Gap of a valence-bond solid of spins 5/2 and 2

An infinite chain repeats the sites A, B, C, D, of spins 5/2, 2, 2, 5/2. H = Σhᵢ has P(7/2) + P(9/2) on AB, 3P(3) + 3P(4) on BC, 3P(7/2) + P(9/2) on CD and P(3) + P(4) + P(5) on DA, where P(J) projects two neighbours on total spin J. Bound the bulk gap Δ.

All bounds are rounded outwards (lower ones down, upper ones up). The percentage width comes from the printed bounds, as does the percentage after “at least”, which is rounded down.

The ground state Ω has n = 2, 2, 2, 3 spin-½ singlets on AB, BC, CD, DA, which caps J at 5/2, 2, 5/2, 2, and is unique by the AKLT argument. With x = Sᵢ·Sᵢ₊₁:
AB: J = 1/2, 3/2, 5/2, 7/2, 9/2 has x = −7, −11/2, −3, 1/2, 5, so h = −(x + 7)(2x + 11)(x + 3)(6x − 35)/10080
BC: J = 0, 1, 2, 3, 4 has x = −6, −5, −3, 0, 4, so h = −(x + 6)(x + 5)(x + 3)(3x − 14)/420
CD: J = 1/2, 3/2, 5/2, 7/2, 9/2 has x = −7, −11/2, −3, 1/2, 5, so h = −(x + 7)(2x + 11)(x + 3)(182x − 955)/90720
DA: J = 0, 1, 2, 3, 4, 5 has x = −35/4, −31/4, −23/4, −11/4, 5/4, 25/4, so h = (4x + 35)(4x + 31)(4x + 23)(48x² − 408x + 755)/12902400

Upper bounds. The single mode ΣuᵢSᵢᶻΩ is orthogonal to Ω. Sᵢᶻ raises a bond's total spin J by at most 1, so the bond costs K|uᵢ − uᵢ₊₁|², with K the product of the top J's probability, the mean squared matrix element and the first penalty. Correlations are ⟨SᵢᶻSⱼᶻ⟩ = (Sᵢ+1)(Sⱼ+1)/3 times −n/(n+2) for each bond between.
bond | J: probability | squared element | K | −n/(n+2)
AB | 1/2: 3/10, 3/2: 21/50, 5/2: 7/25 | 5/2 → 7/2: 6/7 | 6/25 | −1/2
BC | 0: 1/5, 1: 9/20, 2: 7/20 | 2 → 3: 4/5 | 21/25 | −1/2
CD | 1/2: 3/10, 3/2: 21/50, 5/2: 7/25 | 5/2 → 7/2: 6/7 | 18/25 | −1/2
DA | 0: 2/9, 1: 7/15, 2: 14/45 | 2 → 3: 27/20 | 21/50 | −3/5
For uᵢ = (−1)ⁱ a cell has energy 222/25 and squared norm 4541/111, so Δ ≤ 0.218. Multiplying uᵢ by 3, 1, 0, 1 on A, B, C, D changes these to 303/25 and 8480/111, so Δ ≤ 0.159. Optimizing a plane wave that alters Ω's matrix-product tensors on 1, 2, 3 sites (29, 145, 685 parameters, 2 s) gives Δ ≤ 0.157, 0.128, 0.121 at a phase per cell of 0. On 2 sites, waves with Sᶻ = 0, 1, 2 give 0.128, 0.128, 0.372.

On three sites the penalized spins of the two bonds overlap by 6j symbols. The lowest sectors of h₁ + h₂ with several states in which both bonds can be penalized:
sites | total spin | bond spins | overlaps | least nonzero level
ABC | 5/2 | 7/2,9/2 × 3,4 | [[22√7/105,8√5/105], [√35/42,1/42]] | 8575E⁴ − 68600E³ + 179473E² − 169092E + 49653 = 0, E = 0.5615
ABC | 7/2 | 7/2,9/2 × 3,4 | [[√210/21,√66/21], [√231/42,√15/42]] | 686E⁴ − 5488E³ + 13517E² − 10164E + 1485 = 0, E = 0.1909
ABC | 9/2 | 7/2,9/2 × 3,4 | [[2√21/21,8√3/21], [√15/6,√105/42]] | 6/7
BCD | 5/2 | 3,4 × 7/2,9/2 | [[22√7/105,√35/42], [8√5/105,1/42]] | 8575E⁴ − 85750E³ + 282219E² − 356076E + 148959 = 0, E = 0.9066
BCD | 7/2 | 3,4 × 7/2,9/2 | [[√210/21,√231/42], [√66/21,√15/42]] | 686E⁴ − 6860E³ + 20545E² − 19866E + 4455 = 0, E = 0.3182
BCD | 9/2 | 3,4 × 7/2,9/2 | [[2√21/21,√15/6], [8√3/21,√105/42]] | 49E³ − 490E² + 1418E − 1122 = 0, E = 1.298
CDA | 2 | 7/2,9/2 × 3,4 | [[22√7/105,8√5/105], [√35/42,1/42]] | 8575E⁴ − 51450E³ + 94073E² − 67746E + 16551 = 0, E = 0.5449
CDA | 3 | 7/2,9/2 × 3,4,5 | [[29√210/630,13√2/42,√33/63], [√2310/126,√22/42,√3/126]] | (E − 1)(48020E⁴ − 288120E³ + 475741E² − 264012E + 29700) = 0, E = 0.1490
CDA | 4 | 7/2,9/2 × 3,4,5 | [[√154/42,3√10/14,√35/21], [√770/42,3√2/14,√7/42]] | (E − 1)(588E³ − 3528E² + 5639E − 2420) = 0, E = 0.6998
DAB | 2 | 3,4 × 7/2,9/2 | [[22√7/105,√35/42], [8√5/105,1/42]] | 8575E⁴ − 34300E³ + 48391E² − 28182E + 5517 = 0, E = 0.4030
DAB | 3 | 3,4,5 × 7/2,9/2 | [[29√210/630,√2310/126], [13√2/42,√22/42], [√33/63,√3/126]] | (E − 1)(48020E⁴ − 192080E³ + 249557E² − 114954E + 9900) = 0, E = 0.1104
DAB | 4 | 3,4,5 × 7/2,9/2 | [[√154/42,√770/42], [3√10/14,3√2/14], [√35/21,√7/42]] | (E − 1)(E − 2)(196E² − 392E + 165) = 0, E = (14 − √31)/14
Over all sectors, listed or not, the nonzero levels are at least 0.1909 on ABC; 0.3181 on BCD; 0.1489 on CDA; 0.1103 on DAB. As H² ≥ Σ(hᵢ + hᵢ₊₁)² − Σhᵢ², and h² is at most its largest weight times h, H² ≥ γH holds with γ, set by CD, equal to 0.3181 + 0.1489 − 3, which is not positive.

Lower bounds. Let εₘ be the least nonzero level of m consecutive terms with open ends. Terms more than 1 apart commute, so their products are ≥ 0, and ‖h‖ ≤ 3. Squaring the block and adding its translates, as Knabe did, then gives Δ ≥ (mεₘ − 3)/(m − 1), which no length below makes positive. More flexibly, a semidefinite program makes Σᵢⱼhᵢhⱼ/(m − |i − j|) − γΣhᵢ/m + Y⊗1 − 1⊗Y ≥ 0 on the block, where Y acts on the excited states of m − 1 terms, within each total spin. Over all translates Y cancels and only distant products are missing, so H² ≥ γH and Δ ≥ γ.
m | largest matrix | εₘ ≥ | its total spin and sites | unknowns in Y | γ | seconds
2 | 5 | 0.1103 | 3, DAB | 9 | fails (≈ −1.2) | 0.06
3 | 20 | 0.1158 | 1, CDAB | 170 | fails (≈ −0.090) | 0.3
4 | 95 | 0.1238 | 3, CDABC | 3356 | 0.0781 | 11
5 | 470 | 0.1291 | 1/2, CDABCD | – | not run | 2

What mattered at m = 4. Each version of that inequality is limited by a worst block state (uncertified), whose products at distance 0, 1, … add up to about the best γ, in units of its energy. With Y = 0 it has 20, 37, 31, 12% of its energy on successive terms, whereas Y forces equal shares, on average over where the block starts.
version | % of its energy in the leading parts of h | products by distance | γ
Y = 0 | CD(7/2): 29, DA(3): 28, BC(3): 17, AB(7/2): 10, the rest: 16 | 1.985, −2.530, 0.279, 0.008 | none
no products beyond distance 1 | DA(3): 21, CD(7/2): 21, AB(7/2): 20, BC(3): 19, the rest: 19 | 1.869, −2.185 | none
full | DA(3): 37, AB(7/2): 33, CD(7/2): 12, BC(3): 10, the rest: 8 | 1.4627, −1.5678, 0.1719, 0.0112 | 0.0781

So 0.0781 ≤ Δ ≤ 0.121, a width of 35% of the upper bound. The bound from the best explicit u above is too high by at least 31%.